The equation of state of the Hubbard model on the plaquette ladder

Spin-½ electrons move on an infinite one-dimensional lattice with sites A, B, C and D in each cell. Each cell's bonds, with the far end's cell offset in brackets, are of three types:
  α (in plaquettes): A–B, C–D, with t = 1
  β (in plaquettes): A–C, B–D, with t = 1
  γ (between plaquettes): B–A(1), D–C(1), with t = 0.8
Each site has three bonds.

  H = −Σ_bonds t T_ij + Σ_sites U d_i,

with T_ij = Σ_σ (c†_iσ c_jσ + h.c.), n_i = n_i↑ + n_i↓ and d_i = n_i↑ n_i↓. Here U = 10. Let e(n) be the ground-state energy per site at n electrons per site. What do bounds on it prove about the chemical potential, the charge gap at n = 1/2 and phase separation?

Bounds are rounded outwards (lower ones down, upper ones up), and the lines' intercepts down; a tiny safety margin can shift even round values. Percentages come from the printed numbers.

Lower bounds come from Anderson's argument. In a symmetry-averaged state equivalent terms have equal means, so one cell of H − μ Σ n_i has the same mean as any cluster operator h with the same total coefficient for each type of term. That mean is at least the lowest level of h over all particle numbers. All sites are equivalent. The coefficients are optimized on the sites A0 B0 D0 A1, and then on A0 B0 C0 D0 A1 B1 C1 D1, there with T_ij and S_i·S_j allowed on further pairs (S_i the spin at i), in 3 s a point. Sites are named by position, so B1 is site B of cell 1. Upper bounds are from matrix-product states of bond dimension up to 56. The gap between the two is given relative to the energy that the upper bound gains over uncorrelated sites, filled at random so as to minimize just the on-site terms.

At n = 1/2, with sites numbered from 1 as listed, the coefficients on four sites, at μ = −0.08, round to
  h = −2 T_12 − 2 T_23 − 1.6 T_24 + 6.36 d_1 + 22.29 d_2 + 6.36 d_3 + 4.99 d_4 − 0.22 n_1 + 1.16 n_2 − 0.22 n_3 − 0.4 n_4.
With 0, 1, 2, … electrons the lowest levels are about 0.00, −2.88, −4.298, −4.16, −2.53, 2.11, 7.82, 16.61, 40.64. The proved minimum gives e ≥ [−4.2984 − 0.08 × 2]/4 ≥ −1.115.

The table's other lower bounds, including all those on 8 sites, come from separate certificates that are not shown. Unless stated otherwise, what follows uses the better lower bound in each row. Each certificate holds at every density, as a line of slope μ below e(n).
n | lower bound, 4 sites | lower bound, 8 sites | upper bound | uncorrelated sites | gap | the better bound's line
1/8 | −0.351 | −0.351 | −0.334 | 0 | 5.1% | −0.001 − 2.8n
1/4 | −0.701 | −0.645 | −0.602 | 0 | 7.1% | −0.086 − 2.238n
1/2 | −1.115 | −0.904 | −0.853 | 0 | 6.0% | −0.753 − 0.302n
5/8 | −1.077 | −0.857 | −0.800 | 0 | 7.1% | −1.148 + 0.465n
3/4 | −0.970 | −0.768 | −0.693 | 0 | 11% | −1.513 + 0.993n
1 | −0.439 | −0.332 | −0.317 | 0 | 4.7% | −5.442 + 5.11n
5/4 | 1.530 | 1.732 | 1.807 | 2.500 | 11% | −9.457 + 8.951n
Exactly, e(0) = 0 and e(2) = 10.

Since e is convex, its slopes on either side of n lie between those of any chords to a lower and a higher density. The best chords give:
  n = 1/8: μ ≥ (−0.351 − 0)/0.125 ≥ −2.81 and μ ≤ (−0.602 + 0.351)/0.125 ≤ −2.00
  n = 1/4: μ ≥ (−0.645 + 0.334)/0.125 ≥ −2.49 and μ ≤ (−0.853 + 0.645)/0.25 ≤ −0.83
  n = 1/2: μ ≥ (−0.904 + 0.602)/0.25 ≥ −1.21 and μ ≤ (−0.800 + 0.904)/0.125 ≤ 0.84
  n = 5/8: μ ≥ (−0.857 + 0.853)/0.125 ≥ −0.04 and μ ≤ (−0.693 + 0.857)/0.125 ≤ 1.32
  n = 3/4: μ ≥ (−0.768 + 0.853)/0.25 ≥ 0.34 and μ ≤ (−0.317 + 0.768)/0.25 ≤ 1.81
  n = 1: μ ≥ (−0.332 + 0.693)/0.25 ≥ 1.44 and μ ≤ (1.807 + 0.332)/0.25 ≤ 8.56
  n = 5/4: μ ≥ (1.732 + 0.317)/0.25 ≥ 8.19 and μ ≤ (10 − 1.732)/0.75 ≤ 11.03
The charge gap at n = 1/2, the jump of the slope, is at most 0.84 + 1.21 = 2.05. Chords cannot show that it is positive.

If two densities coexist, e is linear between them. That rules out these pairs, and any that enclose them:
  0 and 1/4: mixed with weights 1/2 and 1/2, they have energy at least −0.323, but e(1/8) ≤ −0.334;
  1/8 and 1/2: mixed with weights 2/3 and 1/3, they have energy at least −0.536, but e(1/4) ≤ −0.602;
  1/4 and 5/8: mixed with weights 1/3 and 2/3, they have energy at least −0.787, but e(1/2) ≤ −0.853;
  5/8 and 1: mixed with weights 2/3 and 1/3, they have energy at least −0.682, but e(3/4) ≤ −0.693;
  3/4 and 5/4: mixed with weights 1/2 and 1/2, they have energy at least 0.482, but e(1) ≤ −0.317;
  1 and 2: mixed with weights 3/4 and 1/4, they have energy at least 2.251, but e(5/4) ≤ 1.807.

At a given μ the density minimizes e − μn. A line a + sn and a trial value Φ of e − μn then require a + (s − μ)n ≤ Φ.
  At μ = −0.5 the state with n = 1/2 reaches −0.603, so n ≥ (−0.603 + 0.086)/(−2.238 + 0.5) ≥ 0.29 and n ≤ (−0.603 + 1.148)/(0.465 + 0.5) ≤ 0.57.
  At μ = 2 the state with n = 1 reaches −2.317, so n ≥ (−2.317 + 1.513)/(0.993 − 2) ≥ 0.79 and n ≤ (−2.317 + 5.442)/(5.11 − 2) ≤ 1.01.
  At μ = 4.5 the state with n = 1 reaches −4.817, so n ≥ (−4.817 + 1.513)/(0.993 − 4.5) ≥ 0.94 and n ≤ (−4.817 + 5.442)/(5.11 − 4.5) ≤ 1.03.
  At μ = 6.5 the state with n = 1 reaches −6.817, so n ≥ (−6.817 + 5.442)/(5.11 − 6.5) ≥ 0.98 and n ≤ (−6.817 + 9.457)/(8.951 − 6.5) ≤ 1.08.